Certified bond orders and charges of s-indacene in the Hubbard model

The molecule is C₁₂H₈, with the SMILES C1=CC2=CC3=CC=CC3=CC2=C1. Its 12 carbons, numbered in that order, have one π orbital each, and the 14 bonds are 1–2–…–12, 1–12, 3–11 and 5–9. The Hamiltonian is H = −Σ tᵢⱼhᵢⱼ + U Σ nᵢ↑nᵢ↓, where hᵢⱼ = Σσ (c†ᵢσ cⱼσ + h.c.) hops along a bond. The hopping tᵢⱼ is 0.9 on 3–11 and 5–9, and 1 on the other bonds, with U = 3.

Consider the lowest state of this finite lattice model with 12 π electrons and total spin S = Sᶻ = 0, or the equal mixture if there are several. We bound its expectation values of 11 local operators X, such as h₁₂, n₁, n₂↑n₂↓ and S₁·S₂. A bond's order is ⟨hᵢⱼ⟩/2.

Bounds are rounded outwards (lower ones down, upper ones up, after a tiny safety margin that can shift even round values). Ratios and percentages come from the printed numbers.

The Hückel levels are −2.385, −1.962, −1.340, −1.127, −0.647, −0.564, 0, 0.839, 1.547, 1.626, 1.774 and 2.240, so 12 free electrons close a shell below a gap of 0.564. Atom by atom, the frontier orbitals are (0.44, 0.12, −0.37, 0, 0.37, −0.12, −0.44, −0.12, 0.37, 0, −0.37, 0.12) at −0.564 and (0, 0.41, 0, −0.41, 0, 0.41, 0, −0.41, 0, 0.41, 0, −0.41) at 0. A Lanczos vector of spin 0 over 853,776 determinants shows that the lowest singlet has ⟨H⟩ ≤ −8.7539, against −7.4290 for the best determinant found, a correlation energy of 1.3249. So that singlet's ⟨X⟩ lies between the least and greatest values over all moments that obey its ceiling on ⟨H⟩, make ⟨A†B⟩ a positive semidefinite matrix, and have ⟨A†Z⟩ = 0 for Z = Σnᵢ − 12 and the total Sᶻ and S⁺. They are also invariant under spin rotations and the four permutations of the atoms that preserve H. A and B run over 1, cᵢσ, nᵢ, nᵢ↑nᵢ↓, cᵢ↑cᵢ↓ and the spins Sᵢ and the families below, together with adjoints, spin-rotated images and i ↔ j.

level | added | moments | ⟨H⟩ ≥ | room under the ceiling | room/correlation energy | seconds for all X
1 | nᵢ↓cᵢ↑ on the 12 atoms | 202 | −10.0604 | 1.3065 | 99% | 1.3
2 | Sᶻᵢcⱼ↑ + S⁻ᵢcⱼ↓ on the 14 bonds | 439 | −9.4204 | 0.6665 | 50% | 3.8
3 | Sᶻᵢcₖ↑ + S⁻ᵢcₖ↓ on the 20 pairs i, k two bonds apart; c†ᵢσ cⱼσ′ and cᵢσ cⱼσ′ on the 14 bonds; nᵢcⱼ↑ on the 14 bonds | 1842 | −9.1629 | 0.4090 | 31% | 130
4 | stationarity conditions, ⟨[H, A†B]⟩ = 0, true of any eigenstate, for A and B of the form cᵢ↑ or nᵢ↓cᵢ↑ | 1882 | −9.1598 | 0.4059 | 31% | 140

Each end of each interval on ⟨X⟩ has its own verified certificate.

X | free electrons | level 1 | level 2 | level 3 | level 4 | symmetry-averaged trial state
h₁₂ | 1.312 | [0.43, 1.42] | [0.63, 1.38] | [0.733, 1.326] | [0.834, 1.259] | 1.138
h₂₃ | 1.102 | [0.22, 1.60] | [0.41, 1.45] | [0.514, 1.372] | [0.594, 1.276] | 0.871
h₃₄ | 1.200 | [0.35, 1.41] | [0.63, 1.36] | [0.753, 1.327] | [0.836, 1.249] | 1.115
h₃,₁₁ | 0.885 | [−0.28, 1.59] | [−0.01, 1.40] | [0.095, 1.276] | [0.226, 1.147] | 0.870
h₁₂ − h₃,₁₁ | 0.427 | [−0.67, 1.47] | [−0.39, 1.18] | [−0.237, 1.045] | [−0.054, 0.894] | 0.268
n₁ | 1.112 | [0.55, 1.47] | [0.69, 1.34] | [0.759, 1.263] | [0.894, 1.123] | 1.032
n₄ | 0.781 | [0.52, 1.43] | [0.62, 1.30] | [0.701, 1.230] | [0.833, 1.095] | 0.947
n₂↑n₂↓ | 0.222 | [0.00, 0.34] | [0.02, 0.28] | [0.038, 0.245] | [0.077, 0.201] | 0.122
n₃↑n₃↓ | 0.309 | [0.00, 0.36] | [0.04, 0.31] | [0.059, 0.276] | [0.102, 0.234] | 0.179
S₁·S₂ | −0.161 | [−0.71, 0.71] | [−0.50, −0.05] | [−0.408, −0.107] | [−0.376, −0.120] | −0.285
S₃·S₁₁ | −0.073 | [−0.69, 0.69] | [−0.47, 0.16] | [−0.364, 0.122] | [−0.344, 0.116] | −0.145

Level 4 proves that the interaction lowers ⟨n₂↑n₂↓⟩. No level proves that bond 1–2 has a higher order than 3–11, that the interaction lowers ⟨S₁·S₂⟩, that atom 1 has a negative π charge or that atom 4 has a positive π charge, as in the trial state. Subtracting level 4's intervals of h₁₂ and h₃,₁₁ would give [−0.313, 1.033], 1.42 times as wide as bounding the difference itself. Stationarity narrows the intervals by 5% for S₃·S₁₁ up to 55% for n₁.

A worse trial state raises the ceiling. At level 3 the interval for h₃,₁₁ then grows like this:

ceiling raised by | room | interval | width/√room
0 | 0.4090 | [0.095, 1.276] | 1.8
0.4 | 0.8090 | [−0.122, 1.457] | 1.8
1 | 1.4090 | [−0.358, 1.633] | 1.7
6 | 6.4090 | [−1.512, 2.001] | 1.4

From the first row to the third, the width goes as the room to the power 0.42.